Bounds on Li₃⁷⁺ (isosceles triangle with apex angle 90°, R = 1.5 bohr) carried over from other molecules

Two electrons move in the continuum around fixed nuclei: Li(1) and Li(3) are each a distance R from Li(2), at an angle of 90°, where R = 1.5. In atomic units Ĥ = h₁ + h₂ + 1/r₁₂, with h = −∇²/2 − 3/r_Li(1) − 3/r_Li(2) − 3/r_Li(3). Energies omit the nuclear repulsion, 2·9/1.5 + 9/2.121 ≈ 16.243. The point group is C2v, with Li(1) at (0, 1.06, −0.35), Li(2) at (0, 0, 0.71) and Li(3) at (0, −1.06, −0.35). How well do certified results for other charges and sizes bound the energy E of its lowest singlet and triplet, with no new integral?

Bounds are rounded outwards (lower ones down, upper ones up), with L/κ and its weighted sum rounded down and the cost of missing charge up. Percentages come from the printed numbers.

Let another molecule have the certified lower bound L, and fit on some of these centres when enlarged κ times. Scaling gives κT − ΣZ/r + 1/r₁₂ ≥ L/κ with its charges Z, where T is the kinetic energy. Averaging over equivalent placings shares those charges out. From a library of solved molecules of comparable charge and size, a linear program picks some, with weights w that use no more repulsion than Ĥ has (Σw ≤ 1), and leave a share t = 1 − Σwκ ≥ 0 of T. If charges totalling z are missing once w is rounded down, they and tT are bounded like a hydrogenic atom, which costs z²/t for singlets and 5z²/(8t) for triplets. Then E is at least Σ wL/κ less that cost. Each row names a molecule, its charges and the centres that it is put on, and κ is the first two centres' distance here over that in the molecule (rounded up if irrational).

singlets of diatomics | L | κ | Z at Li(1) | Z at Li(2) | L/κ | w
Li₂⁴⁺ (3, 3) on Li(1), Li(2) | −11.539 | 1.5/2 = 0.75 | 1.5 | 3 | −15.386 | 0.304
Li₂⁴⁺ (3, 3) on Li(1), Li(3) | −10.670 | 2.12132/3 ≈ 0.70711 | 3 | 0 | −15.090 | 0.088
Be₂⁶⁺ (4, 4) on Li(1), Li(3) | −18.805 | 2.12132/2.5 ≈ 0.84853 | 4 | 0 | −22.162 | 0.308
N₂¹²⁺ (7, 7) on Li(1), Li(2) | −62.137 | 1.5/1 = 1.5 | 3.5 | 7 | −41.425 | 0.297
weighted sum |  | 0.99707292 | 2.9915 | 2.991 | −25.1344 | 0.997

With z = 2·0.0085 + 0.009 and t = 0.00292708, E ≥ −25.1344 − 0.2310 = −25.3654.

singlets of up to three centres | L | κ | Z at Li(1) | Z at Li(2) | L/κ | w
He₃⁴⁺ (2, 2, 2) on Li(1), Li(2), Li(3) | −7.594 | 1.5/2 = 0.75 | 2 | 2 | −10.126 | 2/3
B₃¹³⁺ (5, 5, 5) on Li(1), Li(2), Li(3) | −43.979 | 1.5/1 = 1.5 | 5 | 5 | −29.320 | 1/3
weighted sum |  | 1 | 3 | 3 | −16.5240 | 1

No charge is missing, so E ≥ −16.5240. From above, the library's best singlet trial function for this shape, that of Be₃¹⁰⁺ (4, 4, 4) on Li(1), Li(2), Li(3), with κ = 1.2, has T ≤ 13.039, 1/r₁₂ ≤ 1.142 and Σ1/r ≥ 2.856 at Li(1)/Li(3) and 4.808 at Li(2), so E ≤ 13.039/1.2² + (1.142 − 6·2.856 − 3·4.808)/1.2 ≤ −16.293.

triplets of diatomics | L | κ | Z at Li(1) | Z at Li(2) | L/κ | w
Li₂⁴⁺ (3, 3) on Li(1), Li(3) | −10.670 | 2.12132/3 ≈ 0.70711 | 3 | 0 | −15.090 | 0.381
B₂⁸⁺ (5, 5) on Li(1), Li(3) | −29.508 | 2.12132/2 ≈ 1.06067 | 5 | 0 | −27.821 | 0.105
CB⁹⁺ (6, 5) on Li(2), Li(1) | −38.546 | 1.5/1.25 = 1.2 | 2.5 | 6 | −32.122 | 0.5
C₂¹⁰⁺ (6, 6) on Li(1), Li(3) | −43.352 | 2.12132/1.5 ≈ 1.41422 | 6 | 0 | −30.655 | 0.012
weighted sum |  | 0.9977499 | 2.99 | 3 | −25.0994 | 0.998

With z = 2·0.01 and t = 0.0022501, E ≥ −25.0994 − 0.1112 = −25.2106.

triplets of up to three centres | L | κ | Z at Li(1) | Z at Li(2) | L/κ | w
He₃⁴⁺ (2, 2, 2) on Li(1), Li(2), Li(3) | −7.376 | 1.5/2 = 0.75 | 2 | 2 | −9.835 | 2/3
B₃¹³⁺ (5, 5, 5) on Li(1), Li(2), Li(3) | −43.022 | 1.5/1 = 1.5 | 5 | 5 | −28.682 | 1/3
weighted sum |  | 1 | 3 | 3 | −16.1174 | 1

No charge is missing, so E ≥ −16.1174. From above, the library's best triplet trial function for this shape, that of He₃⁴⁺ (2, 2, 2) on Li(1), Li(2), Li(3), with κ = 0.75, has T ≤ 3.834, 1/r₁₂ ≤ 0.453 and Σ1/r ≥ 1.984 at Li(1)/Li(3) and 1.862 at Li(2), so E ≤ 3.834/0.75² + (0.453 − 6·1.984 − 3·1.862)/0.75 ≤ −15.900.

Solving this system directly shows the losses. In brackets is each bound's distance from the direct upper bound, relative to the ionization energy (the ion's ground energy, from a separate trial function, less this level's upper bound: −8.756 + 16.407 = 7.651 for ¹A₁, −8.756 + 16.008 = 7.252 for ³B₂):

spin | direct enclosure | direct, without electron repulsion | carried lower bounds | carried upper bound
singlet | [−16.407327, −16.407076] | −17.580 (15%) | −25.3654 (117%), −16.5240 (1.5%) | −16.293 (1.5%)
triplet | [−16.008991, −16.008873] | −16.706 (9.6%) | −25.2106 (127%), −16.1174 (1.5%) | −15.900 (1.5%)

The carried bounds alone put the triplet at least 0.1756 above the singlet.